Is there a bond in the 4fφ state of an electron and the charges 2/3 and 1/3?

An electron in ℝ³ has H = −½Δ − 2/(3r_A) − 1/(3r_B) in atomic units, with A and B fixed R apart. In ξ = (r_A+r_B)/R and η = (r_B−r_A)/R, the level that becomes 4f in the united atom, 4fφ, has axial angular momentum m = 3, no node in ξ and no node in η. With its energy E(R), does W = E + 2/(9R) have a well, or dip under its limit at infinite R?

Bounds are rounded outwards (lower ones down, upper ones up), with the well's depth and R²E rounded down, distances after "good to" up, and chords' coefficients to the nearest. The percentage comes from the printed numbers.

At large R, 4fφ becomes A's n = 4 parabolic state with n₁ = 0, n₂ = 0, at −1/72. There W ≈ −1/72 − 1/(9R) + 90/R³ (uncertified), which attracts at long range through the charges 1/3 and −1/3 of the fragments.

With E = −2p²/R², 2r_Ar_B(H−E) is the sum of X = −∂(ξ²−1)∂ + 9/(ξ²−1) + p²(ξ²−1) − Rξ on ξ > 1 and Y = −∂(1−η²)∂ + 9/(1−η²) + p²(1−η²) − (1/3)Rη on |η| < 1. X's lowest eigenvalue α and Y's lowest β grow with p and cancel at the level, so 4fφ lies above a trial energy exactly when α + β > 0 there. On Laguerre and Legendre series, X and Y are diagonal plus a sum of squares. Dropping the squares beyond a cut gives exact floors under α and β, and zeroing the coefficients beyond it gives ceilings.
An uncertified scan of the curve suggests three distances, and their energies the trial value W = −0.0159, where p² = (1/9)R + 0.00795R²:
R = 30, p² ≈ 10.488: α ≥ −19.25 and β ≥ 19.28, so α + β ≥ 0.03.
R = 35, p² ≈ 13.628: α ≤ −21.11 and β ≤ 21.09, so α + β ≤ −0.02.
R = 40, p² ≈ 17.164: α ≥ −22.88 and β ≥ 22.95, so α + β ≥ 0.07.
So W is under −0.0159 at 35 but above it at 30 and 40, and has a minimum between. Shorter cuts at N Laguerre and L Legendre terms show how many that takes:
N | L | W(30) ≥ | W(35) ≤ | W(40) ≥ | well? | time
2 | 2 | −0.029126 | −0.015291 | −0.033753 | undecided | 4 ms
2 | 4 | −0.016298 | −0.015882 | −0.017968 | undecided | 4 ms
2 | 6 | −0.015935 | −0.015901 | −0.015927 | undecided | 4 ms
3 | 8 | −0.015875 | −0.015917 | −0.015862 | yes | 4 ms

Closer triples narrow it. W(34) is at least 2.3×10⁻⁶ under W(33) and 2.1×10⁻⁶ under W(35). W(34) is at least 8.2×10⁻⁸ under W(33.8) and 9.6×10⁻⁸ under W(34.2). So a minimum lies within 0.2 of 34, where W ≤ −0.015919.

Here are more enclosures along 4fφ. The kinetic energy T, and W's slope, which the virial theorem gives as −(W+T)/R from unrounded values, are uncertified.
R | E | W + 1/72 | T | slope
20 | [−0.02590, −0.02589] | [−0.00090, −0.00089] | 0.0199 | −0.00025
27 | [−0.02399, −0.02398] | [−0.00188, −0.00186] | 0.0174 | −6.0×10⁻⁵
34 | [−0.02246, −0.02245] | [−0.00204, −0.00202] | 0.0159 | 4×10⁻⁸
42 | [−0.02112, −0.02111] | [−0.00195, −0.00193] | 0.0150 | 1.9×10⁻⁵
54 | [−0.01970, −0.01969] | [−0.00170, −0.00168] | 0.0145 | 2.0×10⁻⁵
85 | [−0.01771, −0.01770] | [−0.00121, −0.00119] | 0.0141 | 1.2×10⁻⁵
120 | [−0.01663, −0.01662] | [−0.00089, −0.00087] | 0.0140 | 6.7×10⁻⁶

To cover the gaps between these points, note that the product RE falls as R grows, with slope −T. So a floor under E at R keeps W ≥ −0.0175 inwards as far as (RE + 2/9)/(−0.0175):
E(120) ≥ −0.0167 gives RW ≥ −2.004 + 2/9, good to 102.
E(102) ≥ −0.0171 gives RW ≥ −1.7442 + 2/9, good to 87.
E(87) ≥ −0.0177 gives RW ≥ −1.5399 + 2/9, good to 76.
E(76) ≥ −0.0182 gives RW ≥ −1.3832 + 2/9, good to 66.4.
E(66.4) ≥ −0.0187 gives RW ≥ −1.24168 + 2/9, good to 58.3.
E(58.3) ≥ −0.0194 gives RW ≥ −1.13102 + 2/9, good to 52.
E(52) ≥ −0.0199 gives RW ≥ −1.0348 + 2/9, good to 46.5.
E(46.5) ≥ −0.0206 gives RW ≥ −0.9579 + 2/9, good to 42.1.
E(42.1) ≥ −0.0212 gives RW ≥ −0.89252 + 2/9, good to 38.4.
E(38.4) ≥ −0.0217 gives RW ≥ −0.83328 + 2/9, good to 35.
In all, 20 steps reach 0, the shortest 2.6 long at R = 29.2. W ≥ −0.0163 takes 48 steps (0.2 s). W ≥ −0.01597 takes 145 steps (0.8 s).

As the lowest level of its symmetry, 4fφ also has a concave R²E, since in lengths scaled by R it is the minimum of expectation values that are linear in R. So its chords are floors. W ≥ −0.0163 takes 8 chords, among them (coefficients rounded)
10 to 20: R²E from −2.916 to −10.36, so W ≥ 4.528/R² − 0.522178/R ≥ −0.01506
20 to 30: R²E from −10.36 to −20.96, so W ≥ 10.84/R² − 0.837778/R ≥ −0.01619
30 to 40: R²E from −20.96 to −34.27, so W ≥ 18.97/R² − 1.10878/R ≥ −0.01621
40 to 50: R²E from −34.27 to −50.27, so W ≥ 29.73/R² − 1.37778/R ≥ −0.01597
50 to 80: R²E from −50.27 to −114.73, so W ≥ 57.1633/R² − 1.92644/R ≥ −0.01624
The closer floor −0.015925 takes 16 chords.

So the least W for R ≤ 120 is in [−0.015925, −0.015919], a gap of 0.30% of the depth 0.00203 that comes next. 4fφ is bound by at least 0.00203 hartree (0.055 eV) against −1/72. Multiplying both charges by t, at R/t, multiplies E by t² and the repulsion by t³, so it stays bound for t < 1 + 0.00203×34/(2/9), which is at least 1.31.